Proving the ground-state spin of a seven-site cluster with 16 bonds as the repulsion varies

The seven sites have one orbital each, and the 16 bonds are 1–2–…–7, 1–3, 1–6, 1–7, 2–6, 2–7, 3–6, 3–7, 4–6, 4–7 and 5–7. The Hamiltonian is H = −t Σ hᵢⱼ + U Σ nᵢ↑nᵢ↓, where hᵢⱼ = Σσ (c†ᵢσ cⱼσ + h.c.) hops along a bond. Here t = −1, so energies are in units of |t|.

E(S) is the finite model's lowest energy with five electrons and total spin S. Which spin is lowest at each point of 3 ≤ U ≤ 24?

Lower bounds are rounded down, intervals where the spin is proved are rounded inwards, and those that contain a crossing outwards. Percentages come from the printed intervals.

The one-electron levels are −1.838, −1.637, −1 (twice), −0.380, 1.103 and 4.752, so five free electrons leave an open shell, with one in the two orbitals at −1. Values on a grid prove nothing in between, but each E is a minimum of functions linear in U, and so is concave. It therefore lies above the chord through any two lower bounds, between their points, and below the straight line ⟨H(U)⟩ of any one trial state, whose slope is that state's number of doubly occupied sites. The lower bounds below come from verified Cholesky factorizations (the numbers of multiplets are 490 for S = 1/2, 224 for S = 3/2 and 21 for S = 5/2; 0.8 s in all), and the lines from the lowest state at each point, rounded upwards.

U | E(1/2) ≥ | line above E(1/2) | E(3/2) ≥ | line above E(3/2) | E(5/2) ≥ | line above E(5/2)
3 | −6.5232 | −7.2658 + 0.2476U | −6.3539 | −6.7951 + 0.1472U | −5.8552 | −5.8551
5 | −6.1708 | −6.7885 + 0.1236U | −6.1377 | −6.5304 + 0.0786U | −5.8552 | −5.8551
6 | −6.0639 | −6.6182 + 0.0924U | −6.0689 | −6.4293 + 0.0601U | −5.8552 | −5.8551
8 | −5.9190 | −6.3728 + 0.0568U | −5.9735 | −6.2756 + 0.0378U | −5.8552 | −5.8551
12 | −5.7610 | −6.091 + 0.0276U | −5.8676 | −6.089 + 0.0185U | −5.8552 | −5.8551
13 | −5.7354 | −6.0443 + 0.0238U | −5.8504 | −6.0574 + 0.016U | −5.8552 | −5.8551
24 | −5.5879 | −5.7698 + 0.0076U | −5.7526 | −5.8712 + 0.005U | −5.8552 | −5.8551

The lines above E(3/2) from U = 8 and 12 meet at U ≈ 9.668, at a height of −5.9101. The nearest rival chord, under E(5/2), is at −5.8552 there and clears both ends too, so S = 3/2 on that whole interval. Between U = 5 and 6, the chord under E(3/2) minus the line −6.7885 + 0.1236U above E(1/2) goes from 0.0328 to −0.0220, which gives S = 1/2 from 5 up to 5.598. Between U = 12 and 13, the chord under E(5/2) minus the line −6.089 + 0.0185U above E(3/2) goes from 0.0118 to −0.0067, which gives S = 3/2 from 12 up to 12.63. Between U = 13 and 12, the chord under E(3/2) minus the line −5.8551 above E(5/2) goes from 0.0047 to −0.0125, which gives S = 5/2 from 13 down to 12.73. The points were chosen one at a time, each near the middle of a long stretch that was still open. Using every interval's chords and the lines from its two ends, they decide this much:

point added | proved | share of the range left open
3 and 24 | S = 1/2 on (3, 3.77); S = 5/2 on (20.43, 24) | 79%
12 | S = 1/2 on (3, 3.87); S = 3/2 on (10.4, 12.63); S = 5/2 on (13.31, 24) | 34%
8 | S = 1/2 on (3, 3.98); S = 3/2 on (7.35, 12.63); S = 5/2 on (13.31, 24) | 19%
6 | S = 1/2 on (3, 4.1); S = 3/2 on (5.95, 12.63); S = 5/2 on (13.31, 24) | 12%
5 | S = 1/2 on (3, 5.78); S = 3/2 on (5.9, 12.63); S = 5/2 on (13.31, 24) | 3.8%
13 | S = 1/2 on (3, 5.78); S = 3/2 on (5.9, 12.63); S = 5/2 on (12.73, 24) | 1.0%

The doublet and the quartet cross somewhere in 5.78 ≤ U ≤ 5.90. At U = 6 their lines' slopes are 0.0924 and 0.0601, so raising U favours the quartet. The quartet and the sextet cross somewhere in 12.63 ≤ U ≤ 12.73. At U = 13 their lines' slopes are 0.016 and 0, so raising U favours the sextet.